A one-dimensional mixture of two Bose gases with contact repulsion

Spinless particles fill an infinite line, with ħ = 1, total density 1 and pair potentials λc δ(x − x′). We bound the ground-state energy per particle, E, at λ = 0.05, 0.2, 1 and 10.

Species | Density | Mass | c with A | c with B
A (boson) | 0.4 | 1 | 2 | 1
B (boson) | 0.6 | 1 | 1 | 3

Bounds on E and e(γ) are rounded outwards (lower ones down, upper ones up). Gaps come from the printed numbers.

A Lieb–Liniger gas of density n, inverse mass μ and coupling g has the energy density μn³e(γ)/2, with γ = g/(μn). Here e rises from γ at weak coupling to π²/3, and is enclosed from its integral equation, at the unrounded γ. The lowest state of any symmetry is bosonic, so this is a lower bound for any set of species that share μ and g. Split H into such pieces, where the μ's of those that hold a species add to at most its 1/mass, and the g's of those that hold a pair to at most its λc. The pieces' energies add to a lower bound.

λ | Piece | n | μ | g | γ | e(γ) ≥ | Energy
0.05 | AB | 1 | 0.44 | 0.05 | 0.114 | 0.098214 | 0.021607
0.05 | A | 0.4 | 0.56 | 0.05 | 0.223 | 0.18167 | 0.003256
0.05 | B | 0.6 | 0.56 | 0.1 | 0.298 | 0.23441 | 0.014177
So E ≥ 0.03904.
0.2 | AB | 1 | 0.45 | 0.2 | 0.444 | 0.3313 | 0.07454
0.2 | A | 0.4 | 0.55 | 0.2 | 0.909 | 0.5938 | 0.01045
0.2 | B | 0.6 | 0.55 | 0.4 | 1.21 | 0.7388 | 0.04388
So E ≥ 0.1288.
1 | AB | 1 | 0.53 | 1 | 1.89 | 1.010 | 0.2677
1 | A | 0.4 | 0.47 | 1 | 5.32 | 1.819 | 0.0274
1 | B | 0.6 | 0.47 | 2 | 7.09 | 2.052 | 0.1042
So E ≥ 0.399.
10 | AB | 1 | 1 | 10 | 10.0 | 2.310 | 1.1550
So E ≥ 1.155. Unused coupling: AA 10, BB 20.

From above, a group of species shares one Lieb–Liniger wavefunction, with μ averaged over its particles and g over its pairs. Groups that overlap are independent, and add the mean field λc n n′ for each two of their species.

λ | Group | n | μ | g | γ | e(γ) ≤ | Energy
0.05 | A | 0.4 | 1 | 0.1 | 0.250 | 0.2010 | 0.006432
0.05 | B | 0.6 | 1 | 0.15 | 0.250 | 0.2010 | 0.021708
Mean field adds 0.012000, so E ≤ 0.04014.
0.2 | A | 0.4 | 1 | 0.4 | 1.00 | 0.6393 | 0.02046
0.2 | B | 0.6 | 1 | 0.6 | 1.00 | 0.6393 | 0.06904
Mean field adds 0.04800, so E ≤ 0.1375.
1 | A | 0.4 | 1 | 2 | 5.00 | 1.769 | 0.0566
1 | B | 0.6 | 1 | 3 | 5.00 | 1.769 | 0.1911
Mean field adds 0.2400, so E ≤ 0.488.
10 | AB | 1 | 1 | 18.8 | 18.8 | 2.694 | 1.3470
So E ≤ 1.347.

Method | λ = 0.05 | λ = 0.2 | λ = 1 | λ = 10
E ≥, pieces of one species (0.06 s per λ) | 0.02813 | 0.0894 | 0.247 | 0.425
E ≥, pieces of up to two species (0.05 s) | 0.03904 | 0.1288 | 0.399 | 1.155
E ≤, all independent | 0.04014 | 0.1375 | 0.488 | 2.826
E ≤, one group | 0.04118 | 0.1437 | 0.504 | 1.347
E ≤, all apart | 0.05499 | 0.1867 | 0.612 | 1.413
E ≤, best grouping | 0.04014 | 0.1375 | 0.488 | 1.347
best gap/upper bound | 2.7% | 6.3% | 18% | 14%